Blume–Emery–Griffiths model on the pyrochlore lattice, with J₁, J₃, K₁, h and D

The infinite pyrochlore lattice has sites (0,0,0), (1,1,0), (1,0,1), (0,1,1), repeated with periods (2,2,0), (2,0,2) and (0,2,2), with metric R² = x² + y² + z². Each site has a spin S = 0 or ±1, and H = Σ J SᵢSⱼ + Σ K Sᵢ²Sⱼ² + Σ D Sᵢ² − Σ h Sᵢ, counting each pair once, with couplings labelled by symmetry class.

class | R² | example | pairs per site
1 | 2 | (0,0,0) to (1,1,0) | 3
3 | 8 | (0,0,0) to (−2,2,0), no site at its midpoint | 3

Bound the ground-state energy per site, E₀, for (J₁, J₃, K₁, h, D) = (6, 1, −3, 1, 12), (3, 2, 1, 15, 5), (4, 1, −2, 16, −1) and (−6, 6, 3, 26, 8).

With spatial averages M = ⟨S⟩, Q = ⟨S²⟩, C = ⟨SᵢSⱼ⟩ and X = ⟨Sᵢ²Sⱼ²⟩, the energy per site is E = 3J₁C₁ + 3J₃C₃ + 3K₁X₁ − hM + DQ. An inequality that holds in every state of a small cluster can be averaged over all the cluster's symmetry images. That makes it a linear constraint on these moments in any configuration, periodic or not. Below, a, b, c, … are the values on a cluster's sites, in order, and brackets give the classes of their pairs. Each step adds a constraint that the last optimum violates, and minimizes E again. The steps were picked from a wider search, with the final certificate known.

For (6, 1, −3, 1, 12), E = −M + 12Q + 18C₁ + 3C₃ − 9X₁. Term by term, E ≥ −31 at the moments (M, Q, C₁, C₃, X₁) = (1, 0, −1, −1, 1).
On the site a (0,0,0), the integer N = a has ⟨N⟩ = M and ⟨N²⟩ = Q, so N(N−1) ≥ 0 gives L₁ = −M + Q ≥ 0. It was −1 at the last optimum; now linear programming gives E ≥ −30 at (0, 0, −1, −1, 1).
On (0,0,0), (1,1,0) [in class 1], (a+b)(a+b+1) ≥ 0 gives L₂ = M + Q + C₁ ≥ 0. It was −1; now E ≥ −49/2 at (1/2, 1/2, −1, −1, 1).
On the sites of L₂, (a+b)(a+b−1) ≥ 0 gives L₃ = −M + Q + C₁ ≥ 0. It was −1; now E ≥ −18 at (0, 1, −1, −1, 1).
On the equilateral triangle a (0,0,0), b (1,1,0), c (1,0,1) [all pairs in class 1], 2a² + 2b² + 2c² + 3ab + 3ac + 3bc − a²b² − a²c² − b²c² ≥ 0 in all 3³ states, so L₄ = 2Q + 3C₁ − X₁ ≥ 0. It was −2; now E ≥ −20/3 at (2/3, 1, −1/3, −1, 1).
On (0,0,0), (−2,2,0), (−2,0,2) [all pairs in class 3], ab + ac + bc ≥ −1 in all 3³ states, so L₅ = 1 + 3C₃ ≥ 0. It was −2; now E ≥ −14/3 at (2/3, 1, −1/3, −1/3, 1).
On the regular tetrahedron a (0,0,0), b (1,1,0), c (1,0,1), d (0,1,1) [all pairs in class 1], N = a+b+c+d has ⟨N⟩ = 4M and ⟨N²⟩ = 4Q + 12C₁, so N(N−1) ≥ 0 gives L₆ = −M + Q + 3C₁ ≥ 0. It was −2/3; now E ≥ −9/2 at (1/2, 1/2, 0, −1/3, 1).
On the sites of L₂, a² + b² − 2a²b² ≥ 0 in all 3² states, so L₇ = Q − X₁ ≥ 0. It was −1/2; now E ≥ −4 at (0, 1, −1/3, −1/3, 1).
The certificate is E + 4 = 5L₄ + L₅ + L₆ + L₇ + 3(1 − X₁), in which no term is negative. From above, a search of periodic cells suggests S = −1 where 2x + y ≡ 0, 3 mod 4; otherwise S = +1 (8-site cell). Per cell SᵢSⱼ sums to −8 over 24 and −8 over 24 pairs, which matches the optimum, so E₀ = −4.
Relative to the ordering energy (a uniformly random configuration’s energy minus this one’s), 4 + 4 = 8, the gap went 338%, 325%, 256%, 175%, 33%, 8.3%, 6.3%, 0, and dropping one constraint reopens it to 31% (L₄), 25% (L₅), 8.3% (L₆) or 6.3% (L₇). For general couplings the multipliers are J₁ − h on L₄, J₃ on L₅, h on L₆, h + D − 2J₁ on L₇ and J₁ − 3K₁ − D on (1 − X₁). Varying h alone, the proof holds for 0 ≤ h ≤ 6.

For (3, 2, 1, 15, 5), E = −15M + 5Q + 9C₁ + 6C₃ + 3X₁. With L₁ to L₇, E ≥ −12 at (1, 1, 0, −1/3, 0).
On (0,0,0), (−2,2,0) [in class 3], (a+b)(a+b−1) ≥ 0 gives L₈ = −M + Q + C₃ ≥ 0. It was −1/3; now E ≥ −10 at (1, 1, 0, 0, 0).
On the sites of L₂, −a² − b² + a²b² ≥ −1 in all 3² states, so L₉ = 1 − 2Q + X₁ ≥ 0. It was −1; now E ≥ −7 at (1, 1, 0, 0, 1).
On the sites of L₂, −a − b + a² + b² + ab − a²b² ≥ 0 in all 3² states, so L₁₀ = −2M + 2Q + C₁ − X₁ ≥ 0. It was −1; now E ≥ −5 at (1/2, 1/2, 0, 0, 0).
On the sites of L₅, (a+b+c−1)(a+b+c−2) ≥ 0 gives L₁₁ = 2 − 9M + 3Q + 6C₃ ≥ 0. It was −1; now E ≥ −4 at (1/2, 1/2, 0, 1/6, 0).
On the regular tetrahedron a (0,0,0), b (1,1,0), c (1,0,1), d (0,1,1), add these lines, whose means follow the arrows:
  −(a + b + c + d) → −4M
  −(a² + b² + c² + d²) → −4Q
  ab + ac + ad + bc + bd + cd → 6C₁
  a²b² + a²c² + a²d² + b²c² + b²d² + c²d² → 6X₁
Over 3⁴ states the least sum is −2, so L₁₂ = 1 − 2M − 2Q + 3C₁ + 3X₁ ≥ 0. It was −1; now E ≥ −17/6 at (7/24, 3/8, −1/36, −1/12, 5/36).
On the sites of L₅, (a+b+c)(a+b+c−1) ≥ 0 gives L₁₃ = −M + Q + 2C₃ ≥ 0. It was −1/12; now E ≥ −8/3 at (1/3, 1/3, 1/18, 0, 1/18).
The certificate is E + 8/3 = 3L₁₀ + (1/3)L₁₁ + 2L₁₂ + 2L₁₃. Take S = +1 at (0,0,0), (−3,1,0), (5,1,0), (2,2,0), (0,−3,1), (0,1,1), (1,4,1), (0,5,1), (3,1,2), (1,2,3), (0,0,4), (1,0,5); otherwise S = 0, with periods (2,2,4), (−2,4,2), (4,4,−4) (36-site cell). Per cell SᵢSⱼ sums to 6 over 108 and 0 over 108 pairs, which matches the optimum, so E₀ = −8/3.
Relative to the ordering energy, 14/3 + 8/3 = 22/3, the gap went 127%, 100%, 59%, 32%, 18%, 2.3%, 0, and dropping one constraint reopens it to 4.5% (L₁₀), 8.0% (L₁₁), 18% (L₁₂) or 2.3% (L₁₃). The simpler choice of S = +1 at (0,0,0), (3,2,1), (1,3,2), (2,1,3); otherwise S = 0, with periods (4,0,0), (0,4,0), (0,0,4) (16-site cell) has moments (1/4, 1/4, 0, 0, 0), so the certificate's nonzero term is L₁₁ = 1/2, and it lies (1/3)·(1/2) = 1/6 above the lower bound.

For (4, 1, −2, 16, −1), E = −16M − Q + 12C₁ + 3C₃ − 6X₁. With L₁ to L₁₃, E ≥ −33/2 at (2/5, 1, −1/5, −7/30, 1).
On the sites of L₈, −a − b + ab ≥ −1 in all 3² states, so L₁₄ = 1 − 2M + C₃ ≥ 0. It was −1/30; now E ≥ −82/5 at (2/5, 1, −1/5, −1/5, 1).
On the sites of L₁₂, add:
  −3(a + b + c + d) → −12M
  3(a² + b² + c² + d²) → 12Q
  3(ab + ac + ad + bc + bd + cd) → 18C₁
  −(a²b² + a²c² + a²d² + b²c² + b²d² + c²d²) → −6X₁
Over 3⁴ states the least sum is 0, so L₁₅ = −2M + 2Q + 3C₁ − X₁ ≥ 0. It was −2/5; now E ≥ −15 at (1/2, 1, 0, 0, 1).
The certificate is E + 15 = (3/2)L₁₀ + 3L₁₄ + (7/2)L₁₅ + 11(1 − Q) + (1 − X₁). Take S = −1 at (0,0,0), (3,2,1), (1,3,2), (2,1,3); otherwise S = +1, with periods (4,0,0), (0,4,0), (0,0,4) (16-site cell). Per cell SᵢSⱼ sums to 0 over 48 and 0 over 48 pairs, which matches the optimum, so E₀ = −15.
Relative to the ordering energy, −10/3 + 15 = 35/3, the gap went 13%, 12%, 0, and dropping one constraint reopens it to 8.6% (L₁₀), 2.1% (L₁₄) or 12% (L₁₅). As C₃ = −(3/2)L₁₀ + L₁₄ + (1/2)L₁₅ − 2(1 − Q) + (1 − X₁), any configuration within ε of E₀ has −ε ≤ C₃ ≤ ε.

For (−6, 6, 3, 26, 8), E = −26M + 8Q − 18C₁ + 18C₃ + 9X₁. With L₁ to L₁₅, E ≥ −145/6 at (1/3, 1/2, 1, −1/12, 0).
On the sites of L₂, −ab + a²b² ≥ 0 in all 3² states, so L₁₆ = −C₁ + X₁ ≥ 0. It was −1; now E ≥ −47/3 at (1/3, 1, 1, −1/3, 1).
On a (0,0,0), b (1,1,0), c (2,2,0), d (1,0,1), e (0,1,1), f (2,0,2), g (0,2,2), add:
  2(b + d + e) − 2a − 12(c + f + g) → −32M
  −4(a² + b² + d² + e²) → −16Q
  −(bd + be + de) − 2(ab + ad + ae) − 3(bc + df + eg) → −18C₁
  6(cf + cg + fg) → 18C₃
  4(a²b² + a²d² + a²e²) + 3(b²c² + d²f² + e²g²) + b²d² + b²e² + d²e² → 24X₁
Over 3⁷ states the least sum is −24, so L₁₇ = 12 − 16M − 8Q − 9C₁ + 9C₃ + 12X₁ ≥ 0. It was −4/3; now E ≥ −271/19 at (1/3, 49/57, 49/57, −5/19, 49/57).
On a (1,1,0), b (2,2,0), c (1,0,1), d (0,1,1), e (3,2,1), f (2,3,1), g (2,0,2), k (3,1,2), l (0,2,2), m (1,3,2), add:
  c + d + e + f − 5(a + b + g + k + l + m) → −26M
  3(a² + b²) + c² + d² + e² + f² + g² + k² + l² + m² → 14Q
  −(gk + lm) − 2(ac + ad + be + bf + cg + dl + ek + fm) − 4ab → −22C₁
  4(ak + am + bg + bl) + 2(gl + km) → 20C₃
  g²k² + l²m² → 2X₁
  2(cf + de + gm + kl) − 2(cm + dk + el + fg) → 0, in a further class 4, with R² = 10
Over 3¹⁰ states the least sum is −12, so L₁₈ = 6 − 13M + 7Q − 11C₁ + 10C₃ + X₁ ≥ 0. It was −202/57; now E ≥ −273/25 at (91/150, 109/150, 8/15, 16/75, 8/15).
The certificate is E + 273/25 = (24/25)L₁₁ + (21/25)L₁₄ + (141/25)L₁₆ + (1/5)L₁₇ + (24/25)L₁₈. Take S = 0 at (1,3,−2), (0,−1,−1), (1,2,−1), (0,0,0), (1,1,0), (1,0,1), (0,1,1), (1,−1,2), (0,2,2), (1,−2,3), (0,3,3), (0,4,4); otherwise S = +1, with periods (4,0,0), (2,6,0), (2,0,6) (36-site cell). Per cell SᵢSⱼ sums to 56 over 108 and 36 over 108 pairs, and the moments are (2/3, 2/3, 14/27, 1/3, 14/27), so −273/25 ≤ E₀ ≤ −32/3. The gap, (1/5)·(5/9) + (24/25)·(4/27) = 19/75, comes from L₁₇ = 5/9 and L₁₈ = 4/27. The search did not close it.
Relative to the ordering energy, 28/3 + 32/3 = 20, the gap went 68%, 25%, 18%, 1.3%, and dropping one constraint widens it to 5.2% (L₁₁), 1.4% (L₁₄), 11% (L₁₆), 1.7% (L₁₇) or 18% (L₁₈). The simpler choice of S = −1 at (0,0,0), (1,0,1); S = 0 at (0,−1,−1), (−1,−1,0), (1,1,0), (3,3,0), (0,1,1), (2,0,2), (0,3,3), (1,0,5); otherwise S = +1, with periods (2,4,−2), (−2,4,2), (2,0,6) (32-site cell) has moments (5/8, 3/4, 55/96, 13/48, 55/96), so the certificate's nonzero terms are L₁₁ = 1/4, L₁₄ = 1/48, L₁₇ = 5/32 and L₁₈ = 5/48, and it lies (24/25)·(1/4) + (21/25)·(1/48) + (1/5)·(5/32) + (24/25)·(5/48) = 311/800 above the lower bound.

The searches whose results were kept took 2 s.